Bounds from closed walks for the Hubbard model on the square bilayer at n = 1

Spin-½ electrons move on an infinite two-dimensional lattice with sites A and B in each cell. Each cell's bonds, with the far end's cell offset in brackets, are of two types:
  α: A–A(1,0), B–B(1,0), A–A(0,1), B–B(0,1), with t = 1
  β (between the layers): A–B, with t = 2
Each site has five bonds.

  H = −Σ_bonds t T_ij + Σ_sites U d_i,

with T_ij = Σ_σ (c†_iσ c_jσ + h.c.), n_i = n_i↑ + n_i↓ and d_i = n_i↑ n_i↓. Here U = 12. There is n = 1 electron per site, and e is the ground-state energy per site. What do closed walks prove about e and ⟨d⟩?

Bounds are rounded outwards (lower ones down, upper ones up). Gaps come from the printed bounds, as does the percentage after “at least”, which is rounded down.

The Langer–Mattis bound. The lattice is bipartite, so averaging over particle–hole conjugation makes every ⟨n_iσ⟩ = ½. Then b_iσ = (2n_i,−σ − 1)c_iσ has {b, b†} = 1 and ⟨{c, b†}⟩ = 0, so c and b obey Pauli's principle as two orbitals would. Since d = (c†b + b†c)/4 + n_σ/2, H is quadratic in them apart from U/4 per site, and a level ε of the hopping matrix gives the block [[ε, 1.5], [1.5, 0]] for each spin. Filling the negative levels gives
  e ≥ 3 − avg √(ε² + 9),
where avg is the mean over that matrix's spectrum. The Fermi sea in a staggered magnetic field ±Δ has ⟨d_i⟩ = ¼ − m_i², m_i being its staggered shift of ⟨n_i↑⟩. With |U|m² ≥ 2Δm − Δ²/|U|,
  e ≤ 3 + Δ²/12 − avg √(ε² + Δ²).

At wave vector k the levels solve ε² + (4 cos k₁ + 4 cos k₂)ε + 2 cos 2k₁ + 4 cos(k₁ + k₂) + 4 cos(k₁ − k₂) + 2 cos 2k₂ = 0. Let w count the walks of j steps to each site, weighted by the product of their t. Then Σw², averaged over the start, is M_2j = avg ε^2j.
  From A (and likewise B), by j:
    1: 2 on B; 1 on A(−1,0), A(0,−1), A(0,1), A(1,0). Σw² = 8.
    2: 8 on A; 4 on B(−1,0), B(0,−1), B(0,1), B(1,0); 2 on A(−1,−1), A(−1,1), A(1,−1), A(1,1); 1 on A(−2,0), A(0,−2), A(0,2), A(2,0). Σw² = 148.
    3: 32 on B; 21 on 4 sites; 12 on 4 sites; 6 on 4 sites; 3 on 8 sites; 1 on 4 sites. Σw² = 3584.
    4: 148 on A; 104 on 4 sites; 72 on 4 sites; 40 on 4 sites; 24 on 8 sites; 8 on 4 sites; 6 on 4 sites; 4 on 8 sites; 1 on 4 sites. Σw² = 97444.
    5: 712 on B; 540 on 4 sites; 400 on 4 sites; 240 on 4 sites; 170 on 8 sites; 65 on 4 sites; 60 on 4 sites; 40 on 8 sites; 10 on 12 sites; 5 on 8 sites; 1 on 4 sites. Σw² = 2820448.
    6: 3584 on A; 2832 on 4 sites; 2220 on 4 sites; 1425 on 4 sites; 1080 on 8 sites; 480 on 4 sites; 460 on 4 sites; 330 on 8 sites; 120 on 8 sites; 96 on 4 sites; 60 on 8 sites; 20 on 4 sites; 15 on 8 sites; 12 on 4 sites; 6 on 8 sites; 1 on 4 sites. Σw² = 84917584.
So M_2 = 8, M_4 = 148, M_6 = 3584, M_8 = 97444, M_10 = 2820448 and M_12 = 84917584.

In x = ε², the square root has negative even derivatives and positive odd ones. So Gauss's quadrature overestimates its mean, and Radau's, with an extra node at x = 0, underestimates it.
  One Gauss node, at M_2: e ≥ 3 − √(8 + 9) ≥ −1.1232.
  One Radau node, at M_4/M_2 = 18.5 with weight M_2²/M_4 = 16/37, and Δ = 5.4: 3 + 2.43 − (21/37) × 5.4 − (16/37)√(18.5 + 29.16) gives e ≤ −0.6202.
More nodes are zeros of the orthogonal polynomials P_(j+1) = εP_j − a_j P_(j−1), with a_j = 8, 10.5, 141/14, 2710/329, ≈9.8441, ≈8.7622. Numbers marked ≈ are rounded from exact fractions, which the later steps use. An equation with ≈ has rounded coefficients, and the nodes solve the exact one. Each sum is of weight × square root, and its bound is certified from unrounded values.
  Gauss, to M_6: 7x² − 200x + 564 = 0 at 3.17220 and 25.39923; 0.78280 × 3.48887 + 0.21720 × 5.86509 ≈ 4.00498, so e ≥ −1.0050.
  Radau, to M_8, Δ = 5.4: 47x² − 1730x + 10949 = 0 at 8.12033 and 28.68818; 0.37127 × 5.40000 + 0.48800 × 6.10576 + 0.14073 × 7.60580 ≈ 6.05483, so e ≤ −0.6248.
  Gauss, to M_10: x³ − 46.653x² + 514.22x − 793.15 ≈ 0 at 1.83634, 14.02925 and 30.78697; 0.62718 × 3.29186 + 0.27628 × 4.79888 + 0.09654 × 6.30769 ≈ 3.99937, so e ≥ −0.9994.
  Radau, to M_12, Δ = 5.4: x³ − 55.415x² + 836.74x − 2834.4 ≈ 0 at 4.75790, 18.56016 and 32.09675; 0.26737 × 5.40000 + 0.47487 × 5.82391 + 0.18709 × 6.90798 + 0.07067 × 7.82667 ≈ 6.05492, so e ≤ −0.6249.
Walks of 16 steps give −0.9990 ≤ e ≤ −0.6249, and of 24 or 32 steps give −0.9989 ≤ e ≤ −0.6249, in <0.1 s. By Radau's rule the lower formula is at most −0.9988.

Anderson's bound instead spreads one cell of H − μN over equivalent terms of an operator h on the sites A01 A10 A11 B11 A12 A21, numbered from 1, and takes its lowest level over all particle numbers. Sites are named by position, so B10 is site B of cell (1,0). The best weights, at μ = 6, round to
  h = −4(T_13 + T_23 + T_35 + T_36)/4 − 2 T_34 + 20.9 d_3 + 3.1 d_4 − 10.45 n_3 − 1.55 n_4.
With 0, 1, 2, … electrons the lowest levels are about 0.00, −11.22, −13.89, −14.152, −14.152, −14.152, −14.152, −14.152, −14.152, −14.152, −13.89, −11.22, 0.00. The proved minimum gives e ≥ [−14.1518 + 6 × 2]/2 = −1.0759.
Below, U varies, and the best bounds' gap is relative to |upper bound|.
U | Langer–Mattis | cluster | upper bound | gap
3 | −1.7888 | −2.1762 | −1.6099 | 11%
6 | −1.4297 | −1.6958 | −1.0890 | 31%
12 | −0.9989 | −1.0759 | −0.6249 | 60%
24 | −0.6010 | −0.5514 | −0.3274 | 68%
48 | −0.3235 | −0.2553 | −0.1658 | 54%
The cluster is better at U = 24 and 48. At large U the two formulas tend to −16/|U| and −8/|U|.

At U = 12, a matrix-product state of bond dimension 120 on independent strips improves the upper bound to −0.7020, so at least 20% of the gap between the two 32-step bounds lies on the upper side. Thus −0.9989 ≤ e ≤ −0.7020. The lower bound comes from walks of 32 steps, by a separate certificate that is not shown. Since e is concave in U with slope ⟨d⟩, the chord to U = 24 gives ⟨d⟩ ≥ (−0.5514 + 0.7020)/12 ≥ 0.012, and that to U = 3 gives ⟨d⟩ ≤ (−0.7020 + 1.7888)/9 ≤ 0.121. Uncertified, the lower formula's slope is 0.052, and the best trial state has 0.045.